Heat-bath dynamics of the paths of a 3-state Markov chain

A doubly infinite sequence of the letters a, b, c is a stationary Markov chain, whose transition matrix is [[2,1,2], [4,0,1], [3,1,1]]/5. At rate 1 each site is redrawn given all the others. Bound the generator's gap Δ in equilibrium.

All bounds are rounded outwards (lower ones down, upper ones up). The percentage width comes from the printed bounds, as does the percentage after “at least”, which is rounded down.

Minus the generator is H = Σhᵢ, with projectors hᵢ = 1 − (conditional average over site i). In each context, with a dot for that site, the odds of a:b:c are
2:2:3 in a·a
1:0:1 in a·b
4:1:2 in a·c
8:0:3 in b·a
4:0:1 in b·b
8:0:1 in b·c
6:4:3 in c·a
3:0:1 in c·b
6:1:1 in c·c
The moves connect all fillings of 2 or more sites, so only constants are invariant.

Path coupling gives Δ ≥ κ if a one-site difference between two copies always heals faster, by κ, than it spreads. The same update rule extends to forbidden configurations, so the copies may pass through those. The difference heals at rate 1, and spreads at the total variation by which it shifts a neighbour's law. When the site beyond is a, b, c, that is:
difference | left | right | worst total
a/b | 2/7, 4/55, 4/13 | 34/77, 3/10, 20/63 | 750/1001
a/c | 2/7, 16/99, 15/52 | 18/91, 1/4, 5/28 | 7/13
b/c | 3/14, 4/45, 1/8 | 4/13, 1/20, 5/36 | 95/182
So κ = 1 − 750/1001 = 251/1001.

On 2 free sites (in parentheses) between fixed ones, the slowest blocks of H are
a(aa,ab,ac,ba,bc,ca,cb,cc)a: [[2860,−572,−858,−572,0,−858,0,0], [−572,2431,−858,0,0,0,−1001,0], [−572,−572,2002,0,−286,0,0,−572], [−572,0,0,1976,−546,−858,0,0], [0,0,−1144,−1456,3172,0,0,−572], [−572,0,0,−572,0,2222,−616,−462], [0,−1001,0,0,0,−924,2387,−462], [0,0,−1144,0,−286,−924,−616,2970]]/2002, eigenvalues 0, 0.677, 0.829, 1.17, 1.32, …
c(aa,ab,ac,ba,bc,ca,cb,cc)a: eigenvalues 0, 0.654, 0.866, 1.13, 1.35, …
c(aa,ac,ba,bc,ca,cc)b: [[540,−260,−160,0,−120,0], [−260,390,0,−65,0,−65], [−240,0,464,−104,−120,0], [0,−390,−416,871,0,−65], [−240,0,−160,0,530,−130], [0,−390,0,−65,−390,845]]/520, characteristic polynomial x(x − 1)(x − 2)²(160x² − 320x + 147), eigenvalues 0, (40 − √130)/40, 1, (40 + √130)/40, 2 (×2)
c(aa,ab,ac,ba,bc,ca,cb,cc)c: eigenvalues 0, 0.710, 0.908, 1.09, 1.29, …

A short certificate, checked exactly, is M = {h₁,h₂} + ΣᵢΣ_P aᵢ(P) Pᵢ ≥ 0, where h = ΣP, with one projector P for each context:
context | a₁, a₂ | 1 − Σa
a·a | 0.3, 0.33 | 0.37
a·b, b·b | 0.2, 0.43 | 0.37
a·c, c·c | 0.4, 0.23 | 0.37
b·a | 0.15, 0.48 | 0.37
b·c | 0.1, 0.53 | 0.37
c·a | 0.32, 0.31 | 0.37
c·b | 0.6, 0.03 | 0.37
The anticommutators have total weight 1 at distance 1, as in H², and farther terms commute and have products ≥ 0. So the translates of M add up to at most H² − 0.37H, and Δ ≥ 0.37.

The transfer matrix on a, b, c is [[2,1,2], [4,0,1], [3,1,1]]/5. From (5x + 1)²(x − 1) = 0 its top eigenvalue is 1, with left vector (19, 6, 11) and right (1, 1, 1). So P(aa) = 19/90, P(ab) = 19/180, P(ac) = 19/90, P(ba) = 2/15, P(bc) = 1/30, P(ca) = 11/60, P(cb) = 11/180, P(cc) = 11/180.

Upper bounds. A test function Σₓe^(ikx)uₓ gives Δ ≤ f/S, its Dirichlet form over its variance, per site. Below, [w] is 1 where the string w occurs and 0 elsewhere. For u = [a] − [b] at k = π, f sums probability × rate × |change|² over one direction of each move that contributes: a(b→a)a 19/225 × 2/7 × 4; a(b→a)c 19/900 × 4/7 × 4; a(c→a)a 19/150 × 2/7 × 1; a(c→a)b 19/450 × 1/2 × 1; a(c→a)c 19/450 × 4/7 × 1; a(c→b)a 19/150 × 2/7 × 1; a(c→b)c 19/450 × 1/7 × 1; b(c→a)a 1/50 × 8/11 × 1; b(c→a)b 1/150 × 4/5 × 1; b(c→a)c 1/150 × 8/9 × 1; c(b→a)a 11/225 × 6/13 × 4; c(b→a)c 11/900 × 3/4 × 4; c(c→a)a 11/300 × 6/13 × 1; c(c→a)b 11/900 × 3/4 × 1; c(c→a)c 11/900 × 3/4 × 1; c(c→b)a 11/300 × 4/13 × 1; c(c→b)c 11/900 × 1/8 × 1. S is the Fourier sum of the covariances at all distances, and both come from unrounded values. The best few distinct bounds from each length of string, with k the best multiple of π/2 or π/3 for each u:
u | mean | covariance at distance 0, 1, … | k | S | f | Δ ≤
[a] | 19/36 | 323/1296, −437/6480, 551/32400 | π | 247/576 | 0.2104 | 0.491
[b] | 1/6 | 5/36, −1/36, 1/180 | π | 5/24 | 0.123 | 0.591
[a] − [b] | 13/36 | 731/1296, −205/1296, 0.0407 | π | 569/576 | 0.469 | 0.475
[a] − [c] | 2/9 | 127/162, −139/810, 151/4050 | π | 11/9 | 0.693 | 0.567
[ab] | 19/180 | 0.0944, −361/32400, 0.00575 | π | 0.1333 | 0.1140 | 0.856
[ba] | 2/15 | 26/225, −4/225, 4/1125 | π | 4/25 | 0.120 | 0.750
[aba] | 19/225 | 0.0773, −361/50625, 323/50625 | π | 817/7500 | 0.111 | 1.02
[aca] | 19/150 | 0.111, −361/22500, 323/22500 | π | 0.1818 | 0.1701 | 0.936
Optimizing u on 2, 3, 4, 5, 6 sites (5, 14, 38, 104, 284 parameters, 0.6 s) gives Δ ≤ 0.4706, 0.46790, 0.467862, 0.467862, 0.467862 at k = π.

Lower bounds. Let εₘ be the least nonzero level of m consecutive terms with the worst fixed boundary. Terms more than 1 apart commute, so their products are ≥ 0, and ‖h‖ ≤ 1. Squaring the block and adding its translates, as Knabe did, then gives Δ ≥ (mεₘ − 1)/(m − 1). Gosset and Mozgunov's weights j(m + 1 − j) on the terms give (35/32)(ε₅ − 1/7) at m = 5. More flexibly, a semidefinite program makes Σᵢⱼhᵢhⱼ/(m − |i − j|) − γΣhᵢ/m + Y⊗1 − 1⊗Y ≥ 0 on the block, where Y acts on the excited states of m − 1 terms, within each class of strings that they connect. Over all translates Y cancels and only distant products are missing, so H² ≥ γH and Δ ≥ γ.
m | largest matrix | εₘ ≥ | that boundary | Knabe | Gosset–Mozgunov | unknowns in Y | γ | seconds
2 | 8 | 0.6540 | c…a | 0.308 | 0.308 | 17 | 0.417 | 0.05
3 | 22 | 0.5794 | c…a | 0.3691 | 0.388 | 178 | 0.4655 | 0.1
4 | 60 | 0.5375 | c…b | 23/60 | 0.401 | 1470 | 0.467786 | 1
5 | 164 | 0.5153 | c…b | 0.394 | 0.407 | – | not run | 0.06

What mattered at m = 4. Each version of that inequality is limited by a worst block state (uncertified), whose products at distance 0, 1, … add up to about the best γ, in units of its energy. With Y = 0 it has 17, 39, 33, 11% of its energy on successive terms, whereas Y forces equal shares.
version | % of its energy in the leading contexts | products by distance | γ
Y = 0 | a·a: 27, c·a: 27, a·c: 14, c·c: 11, the rest: 21 | 1.000, −0.620, 0.006, ≈0 | 0.386
no products beyond distance 1 | a·a: 33, c·a: 26, a·c: 17, c·c: 11, the rest: 13 | 1.000, −0.556 | 0.443
full | a·a: 33, c·a: 24, a·c: 17, c·c: 10, the rest: 16 | 1.000, −0.539, 0.007, 0.0001 | 0.467786

So 0.467786 ≤ Δ ≤ 0.467862, a width of 0.016% of the upper bound. The level ε₅ exceeds Δ by at least 10%.